Stability against breakup of charges (+5, −2, −1, −1, −1) of masses (10, 3, 2, 1, 1) in a plane

Five point charges move in a continuous plane, with H = Σ pᵢ²/2mᵢ + Σᵢ<ⱼ qᵢqⱼ/rᵢⱼ and ħ = 1. Particles 1 to 5 have charges +5, −2, −1, −1, −1 and masses 10, 3, 2, 1, 1. E is the bottom of the spectrum, at zero total momentum, with identical particles symmetric in space. Labels such as 12 name groups of particles. Is there a bound state, and by how much?

All bounds are rounded outwards (lower ones down, upper ones up). Percentages come from the printed numbers and, except the first trial function's, are rounded down.

By the HVZ theorem the continuum starts at the lowest breakup into two fragments. A trial energy proves binding only against lower bounds on those. A fragment with no attraction counts as 0, and a pair with attraction −g/r and ν = 1/mᵢ + 1/mⱼ has −2g²/ν. Triples are bounded below by a verified local energy (Barta) or by their pairs, and quadruples by a splitting into triples. Upper bounds come from Gaussians or from their own breakups. Rounded outwards:
12: g = 10, ν = 13/30, energy [−461.54, −461.53]
13: g = 5, ν = 0.6, energy [−83.34, −83.33]
14, 15: g = 5, ν = 1.1, energy [−45.46, −45.45]
123: [−498.16, −496.82], at least 7.6% below its pair 12
124, 125: [−480.47, −479.14], at least 3.8% below its pair 12
134, 135: [−116.19, −115.91], at least 39% below its pair 13
145: [−80.90, −80.71], at least 77% below its pair 14
1234, 1235: [−508.58, −506.29]
1245: [−492.77, −490.44]
1345: [−140.64, −139.70]

The breakups, up to symmetry, are:
fragments | their charges | energy
1234 + 5 | +1, −1 | [−508.58, −506.29]
123 + 45 | +2, −2 | [−498.16, −496.82]
1245 + 3 | +1, −1 | [−492.77, −490.44]
124 + 35 | +2, −2 | [−480.47, −479.14]
345 + 12 | −3, +3 | [−461.54, −461.53]
1345 + 2 | +2, −2 | [−140.64, −139.70]
134 + 25 | +3, −3 | [−116.19, −115.91]
245 + 13 | −4, +4 | [−83.34, −83.33]
145 + 23 | +3, −3 | [−80.90, −80.71]
234 + 15 | −4, +4 | [−45.46, −45.45]
2345 + 1 | −5, +5 | 0
The lowest is 1234 + 5. If the lowest breakup has oppositely charged fragments, their 1/r tail binds them. Here every breakup is of that type. So the system is bound whatever a trial function gives.

A first trial function is exp(−Σ aᵢⱼrᵢⱼ²), with a₁₂ = 830, a₁₃ = 42, a₁₄ = a₁₅ = 4.2 and the rest zero. Its kinetic energy is Σaν ≈ (830 × 13/30 + 42 × 0.6 + 2 × 4.2 × 1.1) ≈ 394. Each ⟨1/r⟩ is √(2π/Ω), where Ω is the pair's resistance in a network of conductances aᵢⱼ: Ω₁₂ = 0.001205, Ω₁₃ = 0.02381, Ω₁₄ = Ω₁₅ = 0.2381, Ω₂₃ = 0.02501, Ω₂₄ = Ω₂₅ = 0.2393, Ω₃₄ = Ω₃₅ = 0.2619, Ω₄₅ = 0.4762. The potential energy is −10 × 72.21 − 5 × 16.24 − 10 × 5.137 + 2 × 15.85 + 4 × 5.124 + 2 × 4.898 + 3.632 ≈ −789. The total, about −395, is 22% short of −508.58.

Sums of such Gaussians, symmetrized and with every aᵢⱼ locally optimized as a random search adds terms, under a growing cap on their widths, give in ball arithmetic the upper bounds U. Margins are relative, and rounded down.
Gaussians | U | margin below −508.58 | below −506.29 (no proof) | seconds
1 | −397 | −22.0% | −21.6% | 0.02
4 | −495 | −2.68% | −2.23% | 0.1
12 | −507 | −0.311% | 0.140% | 0.7
35 | −510.46 | 0.369% | 0.823% | 1.9
100 | −511.05 | 0.485% | 0.940% | 5.6
300 | −511.13 | 0.501% | 0.955% | 29

U first passes −508.58 with 35 Gaussians. The system is bound, by at least 2.55. A separate splitting of H into triples gives E ≥ −515.4, so the binding energy is at most 9.11.

In the last trial state (⟨1/r⟩ is rounded so as to raise the energy, and ⟨r⟩ is uncertified):
pairs | qᵢqⱼ | ⟨1/r⟩ | ⟨r⟩ | ⟨r⟩ of the pair alone
12 | −10 | 91.536 | 0.0219 | 0.0217
13 | −5 | 22.448 | 0.0948 | 0.0600
14, 15 | −5 | 8.2152 | 0.272 | 0.110
23 | +2 | 19.627 | 0.0977 | –
24, 25 | +2 | 7.8575 | 0.274 | –
34, 35 | +1 | 6.3301 | 0.296 | –
45 | +1 | 4.1431 | 0.416 | –